A ground-state bootstrap for a spin-½ chain with XIZ, XX and XZ terms

Each site n ∈ ℤ has a spin ½, with Pauli matrices Xₙ, Yₙ, Zₙ, and

H = Σₙ [−XₙZₙ₊₂ − XₙXₙ₊₁ + 0.5 XₙZₙ₊₁].

Without a trial state, bound ⟨XₙZₙ₊₁⟩ and the energy per site, e, in every translation-invariant ground state.

Bounds are rounded outwards (lower ones down, upper ones up). Widths and percentages come from the printed bounds.

A ground state is stationary and no local operator A can lower its energy, so ⟨[H, A]⟩ = 0 and ⟨A†[H, A]⟩ ≥ 0. Here

[H, Xₙ] = 2i(0.5Xₙ₋₁Yₙ − Xₙ₋₂Yₙ),
[H, Yₙ] = 2i(−0.5Xₙ₋₁Xₙ − Xₙ₋₁Zₙ − ZₙXₙ₊₁ + 0.5ZₙZₙ₊₁ + Xₙ₋₂Xₙ − ZₙZₙ₊₂),
[H, Zₙ] = 2i(Xₙ₋₁Yₙ + YₙXₙ₊₁ − 0.5YₙZₙ₊₁ + YₙZₙ₊₂).

A semidefinite program over locally translation-invariant density matrices on four spins gives only ⟨XₙZₙ₊₁⟩ ≥ −0.708. Each line adds one equation, or the real part of one inequality, rescaled and with its strings translated to the origin. It was picked for its gain and brevity, from up to 12 violated ones tried at that step. Its value at the previous optimum and the program's new bound follow. Any last steps that gained almost nothing are left out.
- A = 2X₂ − iY₁Z₂ − 2iZ₁Y₂: ⟨20X₁X₂ + 13X₁Z₂ + 4Z₁X₂ + 16X₁X₃ + 34X₁Z₃ + 8X₁Z₄⟩ ≥ 0 (was −9.19), and now ⟨XₙZₙ₊₁⟩ ≥ −0.648.
- A = Y₁: ⟨X₁X₂ + 2X₁Z₂ + 2Z₁X₂ − Z₁Z₂ − 2X₁X₃ + 2Z₁Z₃⟩ = 0 (was −1.82), and now ⟨XₙZₙ₊₁⟩ ≥ −0.619.
- A = 2Z₁ + iX₁Y₂ − 2iZ₁Y₂: ⟨38X₁X₂ + X₁Z₂ − 8Z₁X₂ + 14Z₁Z₂ + 12X₁X₃ + 38X₁Z₃ − 4Z₁Z₃⟩ ≥ 0 (was −5.43), and now ⟨XₙZₙ₊₁⟩ ≥ −0.588.

Starting afresh from ⟨XₙZₙ₊₁⟩ ≤ 0.708:
- A = 2Y₁ − Y₂ + 2iZ₁X₂: ⟨18X₁X₂ − 17X₁Z₂ + 4Y₁Y₂ + 2Z₁X₂ + 4Z₁Z₂ − 8X₁X₃ + 18X₁Z₃⟩ ≥ 8 (was −12.02), and now ⟨XₙZₙ₊₁⟩ ≤ 0.579.
- A = Z₁Y₂X₃: ⟨Z₁Z₂ − X₁Y₂Y₃X₄ − X₁Z₂X₃X₄ + Z₁Z₂X₃Z₄⟩ = 0 (was −0.33), and now ⟨XₙZₙ₊₁⟩ ≤ 0.578.
- A = Y₁: ⟨X₁X₂ + 2X₁Z₂ + 2Z₁X₂ − Z₁Z₂ − 2X₁X₃ + 2Z₁Z₃⟩ = 0 (was 0.88), and now ⟨XₙZₙ₊₁⟩ ≤ 0.566.

Starting afresh from e ≤ 1.496:
- A = Z₁ − iY₁X₂: ⟨4X₁X₂ − 3X₁Z₂ − 2X₁X₃ + 4X₁Z₃⟩ ≥ 2 (was −7.56), and now e ≤ 0.038.
- A = X₁ + 2iY₁Z₂ + 2iZ₁Y₂: ⟨32X₁X₂ − X₁Z₂ + 32X₁X₃ + 46X₁Z₃ + 8X₁Z₄⟩ ≥ 0 (was −36.16), and now e ≤ −0.239.
- A = X₁ − 2Z₁ + iY₁X₂: ⟨9X₁X₂ − 5X₁Z₂ + 2Z₁X₂ − Z₁Z₂ − X₁X₃ + 8X₁Z₃ + 2Z₁Z₃ − 2X₁X₄⟩ ≥ 4 (was 1.68), and now e ≤ −0.256.

The state may be averaged over complex conjugation and over the Pauli strings that commute with H, which settles many equations. With the remaining ones that fit the window (for single strings A within it), and the inequalities of all A on k adjacent spins, the bounds are as follows. Widths are those of e, relative to the estimate |e| ≈ 1.07508 from the trial state below.

spins | k | equations | ⟨XₙZₙ₊₁⟩ | e | width / |e| | time
3 | 1 | 1 | −0.693 to 0.598 | −1.142 to 0.001 | 106% | 0.07 s
4 | 2 | 2 | −0.547 to 0.557 | −1.142 to −0.394 | 70% | 0.1 s
5 | 3 | 16 | −0.247 to 0.353 | −1.077 to −0.669 | 38% | 0.6 s
6 | 3 | 57 | −0.217 to 0.323 | −1.0765 to −0.683 | 37% | 7 s

A matrix-product state of bond dimension 32 has ⟨XₙZₙ₊₁⟩ = 0.2499 and proves e ≤ −1.07508. On six spins:

conditions | ⟨XₙZₙ₊₁⟩
equations only | −0.584 to 0.573
equations, k = 1 | −0.579 to 0.484
equations, k = 2 | −0.494 to 0.384
equations, k = 3 | −0.217 to 0.323
e ≤ −1.07508 only | 0.214 to 0.271
equations, k = 3, e ≤ −1.07508 | 0.240 to 0.252

The interval from commutators, of width 0.540, is 9.5 times wider than the one from the trial energy, of width 0.057. On six spins positivity alone gives e ≥ −1.0765, and commutators add nothing to these digits. Without a trial state, the best bounds are −0.217 ≤ ⟨XₙZₙ₊₁⟩ ≤ 0.323 and −1.0765 ≤ e ≤ −0.683. They come from the first table's row for six spins. The programs' certificates are not printed.